Testing a local energy checked on a grid for a quartic single well

(a) A particle on the line has H = −d²/dx² + V with V = 4x⁴ − 2x³ − 4x (ħ²/2m = 1). E₀ is its lowest energy. Let C be the least value of Hξ/ξ at x = −2, −1, 0, 1 and 2, where ξ > 0 has −ξ′/ξ = 3x²/2 − 1/2. Prove or refute the claim E₀ ≥ C.
(b) As in (a), with V = 4x⁴ − 9x³ − 4x and −ξ′/ξ = x² − 10/3.

Bounds are rounded outwards (lower ones down, upper ones up), and in the proof C is rounded towards E₀. Gaps and percentages come from the rounded numbers as printed.

(a) The local energy is 4x⁴ − 2x³ − 4x + 3x − (9x⁴/4 − 3x²/2 + 1/4) = 7x⁴/4 − 2x³ + 3x²/2 − x − 1/4, with the values
  x = −2: 28 + 16 + 6 + 2 − 1/4 = 207/4
  x = −1: 7/4 + 2 + 3/2 + 1 − 1/4 = 6
  x = 0: −1/4
  x = 1: 7/4 − 2 + 3/2 − 1 − 1/4 = 0
  x = 2: 28 − 16 + 6 − 2 − 1/4 = 63/4
so C = −1/4 = −0.25. But at x = 1/2 it is 7/64 − 1/4 + 3/8 − 1/2 − 1/4 = −33/64, which is lower, so Barta's inequality with ξ does not give C.

For real W(x), integrating ‖ψ′ + Wψ‖² by parts gives H = A†A + U, with A = d/dx + W and U = V + W′ − W². As A†A ≥ 0, E₀ ≥ inf U, and a number lies under U if the difference can be written with no negative term. With W = bx² + a, U = (4 − b²)x⁴ − 2x³ − 2abx² + (2b − 4)x − a², and inf U is largest near a = −0.446 and b = 1.79. For W = 9x²/5 − 9/20,
  W′ = 18x/5 and W² = 81x⁴/25 − 81x²/50 + 81/400
  U = 19x⁴/25 − 2x³ + 81x²/50 − 2x/5 − 81/400
  U + 7/30 = 19x⁴/25 − 2x³ + 81x²/50 − 2x/5 + 37/1200 = (19/25)(x² − 25x/19 + 1/5)² + x²/4750 + 13/30000 ≥ 0
so E₀ ≥ −7/30 > −0.234. That exceeds C, so the claim is true here.

Upper bound. The mean energy of any trial state is at least E₀. Take ψ = φ = e^(−5(x − 1/2)²/4), so that ψ′/φ = 5/4 − 5x/2. Averaging over the normalized φ², x is Gaussian with mean 1/2 and variance 1/5, so ⟨x⟩ = 1/2, ⟨x²⟩ = 9/20, ⟨x³⟩ = 17/40 and ⟨x⁴⟩ = 193/400. Then
  kinetic = ⟨25x²/4 − 25x/4 + 25/16⟩ = 45/16 − 25/8 + 25/16 = 5/4
  potential = ⟨4x⁴ − 2x³ − 4x⟩ = 193/100 − 17/20 − 2 = −23/25
and E₀ ≤ 5/4 − 23/25 = 33/100 = 0.33.

So −0.234 ≤ E₀ ≤ 0.330, a gap of 20% of the zero-point energy (2.82). Numerically (uncertified) E₀ ≈ 0.2362. On the same scale the lower bound misses it by 17%, and the upper by 3.3%. C = −0.25 lies below the numerical E₀ by 17% of that scale.

(b) The local energy is 4x⁴ − 9x³ − 4x + 2x − (x⁴ − 20x²/3 + 100/9) = 3x⁴ − 9x³ + 20x²/3 − 2x − 100/9, with the values
  x = −2: 48 + 72 + 80/3 + 4 − 100/9 = 1256/9
  x = −1: 3 + 9 + 20/3 + 2 − 100/9 = 86/9
  x = 0: −100/9
  x = 1: 3 − 9 + 20/3 − 2 − 100/9 = −112/9
  x = 2: 48 − 72 + 80/3 − 4 − 100/9 = −112/9
so C = −112/9 > −12.45. But at x = 3/2 it is 243/16 − 243/8 + 15 − 3 − 100/9 = −2059/144, which is lower, so Barta's inequality with ξ does not give C.

Take ψ = φ = e^(−5(x − 5/3)²/2), so that ψ′/φ = 25/3 − 5x. Averaging over the normalized φ², x is Gaussian with mean 5/3 and variance 1/10, so ⟨x⟩ = 5/3, ⟨x²⟩ = 259/90, ⟨x³⟩ = 277/54 and ⟨x⁴⟩ = 76243/8100. Then
  kinetic = ⟨25x² − 250x/3 + 625/9⟩ = 1295/18 − 1250/9 + 625/9 = 5/2
  potential = ⟨4x⁴ − 9x³ − 4x⟩ = 76243/2025 − 277/6 − 20/3 = −61489/4050
and E₀ ≤ 5/2 − 61489/4050 = −25682/2025 < −12.68. That is less than C, so the claim is false.

A valid lower bound. With W = bx² + a, U = (4 − b²)x⁴ − 9x³ − 2abx² + (2b − 4)x − a², and inf U is largest near a = −3.64 and b = 1.28. For W = 5x²/4 − 57/16,
  W′ = 5x/2 and W² = 25x⁴/16 − 285x²/32 + 3249/256
  U = 39x⁴/16 − 9x³ + 285x²/32 − 3x/2 − 3249/256
  U + 269/20 = (39/16)(x² − 24x/13 + 1/12)² + (5/26)(x − 39/20)² + 1/96 ≥ 0
so E₀ ≥ −269/20 = −13.45.

So −13.45 ≤ E₀ ≤ −12.68, a gap of 15% of the zero-point energy (4.97). Numerically (uncertified) E₀ ≈ −12.760. On the same scale the lower bound misses it by 14%, and the upper by 1.6%. C ≈ −12.444 lies above the numerical E₀ by 6.4% of that scale.